The fourth gap of the optical superlattice 6 cos 2x − 8 cos 4x

An atom on the infinite line has H = −d²/dx² + V with V = 6 cos 2x − 8 cos 4x, of period π, in recoil units. Bound the gap between bands 4 and 5.

Bounds are rounded outwards (lower ones down, upper ones up). Percentages, and bounds on the gap for this V, come from the printed numbers.

V is even, so by Floquet theory gap n lies between the levels aₙ and bₙ that grow out of cos nx and sin nx. Here they are a₄ and b₄, of period π. Adding the amplitudes gives V ≥ v = −14.

a₄ is the third level among 1, cos 2x, cos 4x, …, where
V × 1 = 6 cos 2x − 8 cos 4x
V cos 2x = 3 − 4 cos 2x + 3 cos 4x − 4 cos 6x
V cos 4x = −4 + 3 cos 2x + 3 cos 6x − 4 cos 8x
V cos 6x = −4 cos 2x + 3 cos 4x + 3 cos 8x − 4 cos 10x
V cos 8x = −4 cos 4x + 3 cos 6x + 3 cos 10x − 4 cos 12x
Twice the mean of f(H − E)g, for f and g up to cos 8x, is the matrix

  [−2E, 6, −8, 0, 0]
  [6, −E, 3, −4, 0]
  [−8, 3, 16 − E, 3, −4]
  [0, −4, 3, 36 − E, 3]
  [0, 0, −4, 3, 64 − E]

At E = 17.254 its pivots in Gaussian elimination (exact in sign) are −34.5, −16.2, 0.760, 10.8 and −0.0480. As three are negative, min–max gives a₄ < 17.254. On the omitted waves H − E ≥ q² + v − E, where q ≥ 10 is the wave number. So the Schur complement is at least the matrix minus Σ uuᵀ/(q² + v − E), with u each wave's column of couplings. For the lower bound take E = 17.242:

omitted | u | denominator
cos 10x | (0, 0, 0, −4, 3) | 100 − 14 − 17.242 = 68.758
cos 12x | (0, 0, 0, 0, −4) | 144 − 14 − 17.242 = 112.758

The entries that change are
(4, 4): 18.758 − 16/68.758 ≈ 18.5253
(4, 5): 3 + 12/68.758 ≈ 3.1745
(5, 5): 46.758 − 9/68.758 − 16/112.758 ≈ 46.4852

The pivots become −34.5, −16.2, 0.774, 10.8 and 0.0760. As only two are negative, a₄ ≥ 17.242.

b₄ is the second level among sin 2x, sin 4x, sin 6x, …, where
V sin 2x = 4 sin 2x + 3 sin 4x − 4 sin 6x
V sin 4x = 3 sin 2x + 3 sin 6x − 4 sin 8x
V sin 6x = −4 sin 2x + 3 sin 4x + 3 sin 8x − 4 sin 10x
V sin 8x = −4 sin 4x + 3 sin 6x + 3 sin 10x − 4 sin 12x
V sin 10x = −4 sin 6x + 3 sin 8x + 3 sin 12x − 4 sin 14x
Up to sin 10x the matrix is

  [8 − E, 3, −4, 0, 0]
  [3, 16 − E, 3, −4, 0]
  [−4, 3, 36 − E, 3, −4]
  [0, −4, 3, 64 − E, 3]
  [0, 0, −4, 3, 100 − E]

At E = 16.55 its pivots are −8.55, 0.503, 16.3, 0.440 and −24.8. As two are negative, b₄ < 16.55. For the lower bound take E = 16.547:

omitted | u | denominator
sin 12x | (0, 0, 0, −4, 3) | 144 − 14 − 16.547 = 113.453
sin 14x | (0, 0, 0, 0, −4) | 196 − 14 − 16.547 = 165.453

The entries that change are
(4, 4): 47.453 − 16/113.453 ≈ 47.3120
(4, 5): 3 + 12/113.453 ≈ 3.1058
(5, 5): 83.453 − 9/113.453 − 16/165.453 ≈ 83.2770

The pivots become −8.55, 0.506, 16.3, 0.721 and 15.5. As only one is negative, b₄ ≥ 16.547.

So 0.692 ≤ a₄ − b₄ ≤ 0.707. With other numbers of waves in each sector:

waves | b₄ | a₄ | uncertainty/gap | time
3 | [16.41, 16.89] | [16.5, 18.0] | 284% | 2 ms
4 | [16.5472, 16.5531] | [17.09, 17.63] | 78% | 2 ms
5 | [16.5479, 16.5491] | [17.242, 17.254] | 1.9% | 6 ms
6 | [16.5480788, 16.5480875] | [17.2440, 17.2455] | 0.22% | 2 ms
7 | [16.54807939, 16.54808002] | [17.244242, 17.244259] | 0.0025% | 3 ms
8 | [16.54807942, 16.54807943] | [17.24424386, 17.24424465] | 0.00011% | 2 ms

The gap therefore lies in [0.69616443, 0.69616523].

Perturbatively, a₄ − b₄ is about twice the amplitude for scattering from wave number −4 to 4. Keeping only forward steps:
−4 → −2 → 0 → 2 → 4: 3×3×3×3/(12×16×12) ≈ 0.03516
−4 → −2 → 0 → 4: 3×3×(−4)/(12×16) ≈ −0.1875
−4 → −2 → 2 → 4: 3×(−4)×3/(12×12) ≈ −0.2500
−4 → 0 → 2 → 4: (−4)×3×3/(16×12) ≈ −0.1875
−4 → 0 → 4: (−4)×(−4)/16 ≈ 1.000
Twice their sum is about 0.820, which is 1.18 times the true value.

Changing one amplitude:

amplitude of cos 4x | a₄ − b₄
8 | [2.63, 2.64]
0 | [0.0660, 0.0661]
−4 | [−0.0506, −0.0505]
−8 | [0.696, 0.697]
−16 | [3.67, 3.68]
−24 | [7.47, 7.48]

The change of sign proves that gap 4 closes for some amplitude between −4 and 0 and between −8 and −4.